Casimir inequalities for the spin-½ Heisenberg ladder with staggered dimerization

Each cell n ∈ ℤ has spins aₙ and bₙ of length ½ (ħ = 1), and

H = Σₙ [2 bₙ·aₙ₊₁ + aₙ·bₙ₊₁ − aₙ·bₙ].

Bound the ground-state energy per cell, e, in exact rationals by adding angular momenta.

Bounds and percentage ranges are rounded outwards (lower ends down, upper ends up). The gap and percentages come from the printed bounds.

Averaged over n, let x = ⟨bₙ·aₙ₊₁⟩, y = ⟨aₙ·bₙ₊₁⟩ and z = ⟨aₙ·bₙ⟩, so that e = 2x + y − z. A block here is two groups of spins, with one coupling inside each and one between them. The pairs in a group of total length A add up to [A(A + 1) − Σs(s + 1)]/2, and groups of lengths A ≥ B have a scalar product in [−B(A + 1), AB]. A block's lowest level is a linear inequality on the means, and a linear program combines these.

Single bonds give x ≥ −3/4, y ≥ −3/4 and z ≤ 1/4, so e ≥ −3/2 − 3/4 − 1/4 = −5/2 = −2.5.

Blocks of three spins:
- b₂·(a₁ + a₃) ≥ −½×(1 + 1), so x + y ≥ −1 (the last optimum had −3/2).
Then e = x + (x + y) − z ≥ −3/4 − 1 − 1/4 = −2. An optimal point is x = −3/4, y = −1/4, z = 1/4. Such blocks of four, five or six gain nothing in x, y and z alone.

All two-group blocks of up to six among seven consecutive spins (ordered a₁, b₁, a₂, …), with 9 unknowns, stay at −2.

From above, take products of blocks in which two groups at full length are coupled to their least total spin. The projection theorem gives the moments, and a bond between blocks has their product. Periods of 1, 2, 3 and 4 cells were searched.
- Single spins, repeated every two cells: point a₁, b₁ up and a₂, b₂ down. Then x = −1/4, y = −1/4 and z = 1/4, so e ≤ −1.
- Pairs, repeated every cell: couple b₁ with a₂ to a singlet, so that ⟨b₁·a₂⟩ = −3/4. Then x = −3/4, y = 0 and z = 0, so e ≤ −3/2 = −1.5.
- Up to five spins: nothing lower was found.

Numerically, weighted clusters of 13 spins certify e ≥ −1.6257 (2 s for the best cluster tried), and a matrix-product state of bond dimension 32 certifies e ≤ −1.6170 (0.6 s). The gap between the rational bounds −2 and −3/2 is 0.500, about 31% of |e| ≈ 1.6170. By the numerical bounds, the rational lower bound's own error is 74 to 77% of that gap.

The matrix-product state has x = −0.676, y = −0.148 and z = 0.116 (uncertified). Its excess over −2 is the sum of each inequality's slack times its multiplier:

inequality | slack | multiplier | product
x ≥ −3/4 | 0.074 | 1 | 0.074
x + y ≥ −1 | 0.176 | 1 | 0.176
z ≤ 1/4 | 0.134 | 1 | 0.134

These products, from the rounded means, add up to 0.384.